An off-centre donor in a flat parabolic wire

The confinement has ω_x = 4. In effective atomic units and without spin, H = ½p² + 8(x − 1)² − 1/r. Enclose E, the lowest level with even parity under y → −y, in the 2D continuum.

Bounds, including intermediate ones, are rounded outwards (lower ones down, upper ones up). Gaps and percentages come from the printed numbers.

Expanded, H = H₀ − 1/r with H₀ = ½p² + 8x² − 16x + 8. Its normal modes have Ω = 4 along x, and motion along y is free. So its spectrum in the sector starts at E₀ = 2.

Dropping the harmonic terms leaves the Coulomb level n = 1/2, so E ≥ −2. Giving 0.43p² to the attraction puts its level n = 1/2 at −2/0.86. Then H₀ − 0.43p² starts at 2·√0.14 ≥ 0.7483. Together, E ≥ −1.5773. From above, the trial function e^(−λr) with n, abs(m) = 1/2, 0 has ⟨H⟩ = 0.5λ² − 2λ + 8 + 6/λ², and λ = 2.6 gives E ≤ 7.0676.

To prove E ≥ ε, show that H − ε has no negative eigenvalue. For a share t of the kinetic energy, write H − ε = [t(p² + λ²)/2 − 1/r] + W. The bracket is diagonal in the Sturmians, which are Coulomb functions with the common exponent λ and ⟨1/r⟩ = 1. Its entries are tλn − 1, with n = radial nodes + |m| + ½, so only the first few are negative. If W ≥ 0, then W ≥ WP(PWP)⁻¹PW for any projector P (Aronszajn), and with P on a few Sturmians that leaves a finite matrix. For one function φ, with w = ⟨s, Wφ⟩ on each Sturmian s, the determinant changes sign, so that one negative eigenvalue is lifted, if ⟨φ, Wφ⟩ + Σw²/(tλn − 1) < 0. Sturmians left out of a table have w = 0.

Take t = 0.21, λ = 4 and ε = 0. Then H₀ − 0.105p² starts at 2·√0.79 ≥ 1.7776. That is at least ε + tλ²/2 = 1.68, so W ≥ 0. For the single Sturmian φ with n, abs(m) = 1/2, 0,
  Wφ = [1.58/r + 8x² − 16x]φ.
The table has each operator's element between s and φ at λ = 1. By scaling, w is their sum with the weights 0, 8/4³ = 0.125 and −16/4² = −1, plus 1.58 for s = φ.
s (n, abs(m)) | overlap | x² | x | w | tλn − 1 | w²/(tλn − 1)
1/2, 0 | 1/2 | 3/8 | 0 | 1.627 | −0.58 | −4.564
3/2, 0 | −1/2 | −9/8 | 0 | −0.1406 | 0.26 | 0.07603
3/2, 1 | 0 | 0 | 3/4 | −0.7500 | 0.26 | 2.163
5/2, 0 | 0 | 9/8 | 0 | 0.1406 | 1.1 | 0.01797
5/2, 1 | 0 | 0 | −√3/4 | 0.4330 | 1.1 | 0.1704
5/2, 2 | 0 | 5√3/8 | 0 | 0.1353 | 1.1 | 0.01664
7/2, 0 | 0 | −3/8 | 0 | −0.04688 | 1.94 | 0.0011
7/2, 2 | 0 | −√15/8 | 0 | −0.06052 | 1.94 | 0.0019
The last column and ⟨φ, Wφ⟩ = 1.627 add up to −0.49 < 0. That lifts the bracket's only negative entry, so E ≥ 0.

Now P takes all Sturmians with n ≤ N. The upper bound is Rayleigh–Ritz's in the same shells, with its own λ, and both are checked in interval arithmetic.
N | functions | λ | t | lower | upper | gap/binding | seconds, given λ
1/2 | 1 | 4 | 0.21 | 0.0 | 7.1 | 9.0 | 0.01
3/2 | 3 | 3.5 | 0.151 | 0.91 | 2.7 | 2.3 | 0.01
5/2 | 6 | 3.5 | 0.13 | 1.06 | 1.68 | 0.78 | 0.01
9/2 | 15 | 3.5 | 0.122 | 1.126 | 1.34 | 0.27 | 0.02
13/2 | 28 | 3.5 | 0.117 | 1.162 | 1.255 | 0.12 | 0.02
19/2 | 55 | 3.5 | 0.113 | 1.188 | 1.2152 | 0.034 | 0.03
27/2 | 105 | 5 | 0.058 | 1.2054 | 1.20969 | 0.0054 | 0.03
39/2 | 210 | 5 | 0.058 | 1.20844 | 1.208768 | 4.1e-4 | 0.07
55/2 | 406 | 5 | 0.058 | 1.208702 | 1.2087198 | 2.2e-5 | 0.2
71/2 | 666 | 6 | 0.0416 | 1.20871750 | 1.20871840 | 1.1e-6 | 2
The binding energy obeys 0.79128160 ≤ E₀ − E ≤ 0.79128250, and relative gaps use its lower end. The earlier lower bounds fall short of the best upper one by 406% (free atom), 352% (shared kinetic energy) and 153% (one-function projection). For a host like InAs (mass 0.023, permittivity 15) the energy unit is 2.78 meV, so this level lies about 2.20 meV below E₀.

Perturbation theory from −2 adds 9.5 at first order, and −159/64 (|m| = 0), −21 (|m| = 1) and −85/64 (|m| = 2) at second order. Its total, −17.3, is below the best lower bound by 2340% of the binding energy.

Keeping only the lowest angular momenta, at N = 39/2 and the same λ, with t searched afresh:
max abs(m) | its weight in ψ at N = 71/2 (uncertified) | lower | upper
0 | 0.4514 | −0.1 | 7.0
1 | 0.4368 | 0.82 | 2.13
2 | 0.0508 | 1.06 | 1.39
3 | 0.0355 | 1.134 | 1.35
4 | 0.0146 | 1.144 | 1.264

The best Ritz function's moments (uncertified), with the first trial's in brackets, are ⟨1/r⟩ ≈ 1.04 (5.20), ⟨x²⟩ ≈ 1.00 (0.111), ⟨y²⟩ ≈ 0.877 (0.111) and ⟨x⟩ ≈ 0.929 (0).

Other levels, bounded the same way:
sector | level | lower | upper | level − E ≥ | ≤
odd in y | 1 | 1.7132 | 1.7232 | 0.5044 | 0.5145

The sector's lowest level of H + gx is concave in g, and its slope is the mean ⟨x⟩. So the chords between lower bounds at ±g and E ≤ 1.20871840 enclose that mean.
g | lower at g | lower at −g | mean ≥ | ≤
5 | 4.77210607 | −4.35127880 | 0.71 | 1.12
0.5 | 1.66343686 | 0.73421822 | 0.909 | 0.950
0.05 | 1.25508972 | 1.16214744 | 0.9274 | 0.9315